The one-dimensional soft-Coulomb model of [He–Li–H]²⁺

Four electrons on a continuous line repel by w(r) = 1/√(r² + 0.5625), in atomic units. Fixed nuclei of charges 2, 3 and 1 at x = −4, 0 and 4 attract each with v(x) = −2/√((x + 4)² + 0.5625) − 3/√(x² + 0.5625) − 1/√((x − 4)² + 0.5625). E is the lowest singlet, and E′ the second singlet. Nuclear repulsion is not included.

Bounds, including those on v and orbital energies, are rounded outwards (lower ones down, upper ones up). Gaps come from the printed numbers.

Cutting the line at ±11 with Neumann conditions can only lower E, and v ≥ −0.623 outside. With one, two, three or four electrons out there, their repulsion dropped and the rest bounded as below, the energy is at least −8.808 − 0.623 = −9.431, −6.545 − 2 × 0.623 = −7.791, −3.766 − 3 × 0.623 = −5.635 or −4 × 0.623 = −2.492. So a lower bound for |x| < 11 holds on the whole line, up to −9.431.

At the nuclei, v(−4) = −8/3 − 3/√16.5625 − 1/√64.5625 = −3.528, v(0) = −2/√16.5625 − 4 − 1/√16.5625 = −4.737 and v(4) = −2/√64.5625 − 3/√16.5625 − 4/3 = −2.319. Inside the cuts, orbitals 1 to 7 have energies of at least −3.766, −2.821, −2.439, −1.993, −1.784, −1.446, −1.136. Dropping w gives E ≥ −2 × 3.766 − 2 × 2.821 = −13.174.

A preliminary trial state gives E ≤ −10.14. Bazley's inequality w ≥ P[P(w + c)⁻¹P]⁻¹P − c holds for any projection P and shift c > 0. If P keeps the orbital products with energy under the cutoff −10.14 + 6c, all others stay at or above −10.14, and a finite matrix gives the bound. Projected singly, the pairs in the orbitals (1,1,2,2), even or odd under exchange, would trade means for harmonic means:
pair | number | ⟨w⟩ | 1/⟨1/(w + 0.1)⟩ − 0.1
(1,1) even | 1 | 1.019 | 0.942
(1,2) odd | 3 | 0.304 − 0.007 ≈ 0.297 | 0.275
(1,2) even | 1 | 0.304 + 0.007 ≈ 0.311 | 0.278
(2,2) even | 1 | 0.905 | 0.768
First order is about −13.174 + 1.019 + 3 × 0.297 + 0.311 + 0.905 ≈ −10.048. The cutoff −9.54 keeps 107 singlets and gives −10.184. The best trial state's main configurations in the first eight orbitals have these uncertified weights.
orbitals | energy | in that matrix's lowest state | in the best trial state
(1,1,2,2) | −2 × 3.766 − 2 × 2.821 = −13.174 | 0.9266 | 0.9209
(1,1,2,4) | −2 × 3.766 − 2.821 − 1.993 = −12.346 | 0.0175 | 0.0182
(1,2,2,3) | −3.766 − 2 × 2.821 − 2.439 = −11.847 | 0.0113 | 0.0111
(1,1,2,3) | −2 × 3.766 − 2.821 − 2.439 = −12.792 | 0.0125 | 0.0109
(1,1,2,6) | −2 × 3.766 − 2.821 − 1.446 = −11.799 | 0.0094 | 0.0099
(1,1,2,7) | −2 × 3.766 − 2.821 − 1.136 = −11.489 | 0.0048 | 0.0056
(1,2,2,4) | −3.766 − 2 × 2.821 − 1.993 = −11.401 | 0.0044 | 0.0055
all others | – | 0.0135 | 0.0179

Rayleigh–Ritz with walls at ±11 gives upper bounds, and gaps are relative to w's effect, 3.02.
c | cutoff | Neumann states | lower | upper | gap | time
0.1 | −9.54 | 107 | −10.184 | −10.143 | 1.4% | 70 ms
0.3 | −8.34 | 312 | −10.165 | −10.147 | 0.60% | 0.13 s
0.7 | −5.94 | 1598 | −10.1540 | −10.1491 | 0.16% | 1.5 s
So −10.1540 ≤ E ≤ −10.1491. Removing electrons in turn (the least spin is lowest, by Lieb–Mattis) leaves [He–Li–H]³⁺ in [−8.8050, −8.8022], costing 1.3441 to 1.3518, then [He–Li–H]⁴⁺ in [−6.54426, −6.54424], costing 2.25794 to 2.26076, then [He–Li–H]⁵⁺ in [−3.76600, −3.76599], costing 2.77824 to 2.77827.

The same method encloses the other state.
state | bound without w (inside the cuts) | main orbitals and weight | lower | upper | minus E
second singlet | −12.792 | (1,1,2,4), 48% | −10.0335 | −10.0262 | [0.1156, 0.1278]

Moving the three nuclei gives:
spacings | nuclear repulsion | that plus E | E′ − E
3, 3 | 9w(3) + 2w(6) = 3.2412 | [−7.6781, −7.6703] | [0.1765, 0.1915]
3.5, 3.5 | 9w(3.5) + 2w(7) = 2.7984 | [−7.6845, −7.6762] | [0.1227, 0.1460]
4, 4 | 9w(4) + 2w(8) = 2.46037 | [−7.6937, −7.6887] | [0.1156, 0.1278]
4.5, 4.5 | 9w(4.5) + 2w(9) = 2.1942 | [−7.718, −7.699] | [0.103, 0.139]
5.5, 5.5 | 9w(5.5) + 2w(11) = 1.8028 | [−7.744, −7.724] | [0.100, 0.139]